Zero-point isotope shift between ⁹Be³²S and ⁹Be³⁴S

The ¹Σ⁺ state of ⁹Be³²S, not rotating, is modelled in cm⁻¹ on the whole line by

H = −6.13837 d²/dx² + V, V = 37420y² + 1000y³ + 700y⁴ − 800y⁵, y = 1 − e⁻ˣ < 1.

Here x = 1.6(r − 1.769) for a bond length r in Å, and the reduced mass 7.03046 u gives the kinetic coefficient K = 6.13837. V was fitted to CCSD(T)/def2-TZVPP energies from 1.51 to 2.14 Å (rms error 4 cm⁻¹ about its unrounded minimum) and made to keep a single well outside that range; the rounded numbers define H.

For ⁹Be³⁴S (reduced mass 7.12248 u) V is the same and K = 6.05906. With E(K) the lowest eigenvalue, bound Δ = E(6.13837) − E(6.05906), and the rms spread of r in ⁹Be³²S. All claims are about this model, not about experiment.

Bounds, including derived ones and any figure marked "at least", are rounded outwards (lower ones down, upper ones up). Percentages of Δ come from the printed bounds, and ⟨V⟩ is the printed upper bound less the kinetic energy.

Sturm's theorem gives V ≥ 37207(y + 0.00014)² − 0.12, a Morse curve, so at each K used below

E(K) ≥ 1.00014√(37207K) − K/4 − 0.12.

This is 476.31 for ⁹Be³²S and 473.23 for ⁹Be³⁴S. The state exp(−px − be⁻ˣ) has kinetic energy Kp/2. For ⁹Be³²S, p = 77.62 and b = 78.1 give 238.23014 and ⟨V⟩ ≈ 239.62874, so E ≤ 477.85888, with energy variance 1.347. For ⁹Be³⁴S, p = 78.12 and b = 78.6 give 236.66688 and ⟨V⟩ ≈ 238.10398, so E ≤ 474.77086, with energy variance 1.311. From V ≥ 37000y², the next levels are at least 1415.9 and 1406.8. Temple's inequality subtracts 1.347/938.04 and 1.311/932.03, leaving the lower bounds 477.85743 and 474.76944.

Subtracting gives 1.5 ≤ Δ ≤ 4.7 with the Morse bound. But H is linear in K, so E(K) is concave, and the slope Δ/0.07931 lies between those of chords reaching a distance h further out on either side, to fictitious masses. Errors in E are then multiplied by 0.07931/h, while curvature costs more as h grows. With h = 0.9, the Morse formula gives E(7.03837) ≥ 509.93 and E(5.15906) ≥ 436.77, so

(509.93 − 477.85888)/0.9 ≤ Δ/0.07931 ≤ (474.77086 − 436.77)/0.9, or 2.82 ≤ Δ ≤ 3.35.

The table repeats this with three grades of bound on E, each also calculated at the fictitious masses. The last multiplies the trial state by a sextic in y (3 ms per mass), which gives [477.8583974, 477.8583975] and [474.7703789, 474.7703790] for the two real ones.

Δ from | Morse | Temple | Temple, 7 functions
subtraction | [1.5, 4.7] | [3.0865, 3.0895] | [3.0880184, 3.0880186]
h = 3 | [2.72, 3.66] | [2.77, 3.63] | [2.77, 3.63]
h = 0.9 | [2.82, 3.35] | [2.97, 3.23] | [2.97, 3.23]
h = 0.2 | [2.4, 3.8] | [3.052, 3.125] | [3.053, 3.125]
h = 0.06 | [1.0, 5.2] | [3.068, 3.108] | [3.070, 3.106]
h = 0.01 | [−10, 16] | [3.065, 3.112] | [3.076, 3.100]

With the Morse bound, chords at h = 0.9 narrow the width from 104% of Δ to 17%. With Temple's, subtraction (0.097% of Δ) beats the best chords (1.3%, at h = 0.06). With 7 functions, subtraction (6.5×10⁻⁶% of Δ) beats the best chords (0.78%, at h = 0.01). The table's best ends give 3.0880184 ≤ Δ ≤ 3.0880186 cm⁻¹. The harmonic rule √37420·(√6.13837 − √6.05906) = 3.10623 is too high by at least 0.018; less the Morse term 0.07931/4 it is 3.08640, too low by at least 0.0016.

The slope dE/dK is ⟨−d²/dx²⟩. Chords to K = 6.13837 ± 0.006, with 11 functions, put it between 38.7996 and 38.8187, so Heisenberg's inequality gives Var x ≥ 1/(4·38.8187). In the other direction, the sum rule Σₙ(Eₙ − E₀)|x₀ₙ|² = 6.13837 gives Var x ≤ 6.13837/(E₁ − E₀). From V ≥ 37300(y + 0.0007)² − 3, E₂ ≥ 2352, and Lehmann's method with 10 functions proves E₁ − E₀ ≥ 947.064. Dividing by the scale 1.6 Å⁻¹, the rms spread of r in ⁹Be³²S lies in [5.015, 5.032] pm. A grid solution has 5.024 pm, with 0.62% of the sum rule beyond n = 1 (both uncertified). The harmonic value 5.0015 pm is too low by at least 0.013 pm.

Gaps and ratios use the printed bounds unless stated. Intermediate decimals and uncertified values are each rounded from full precision.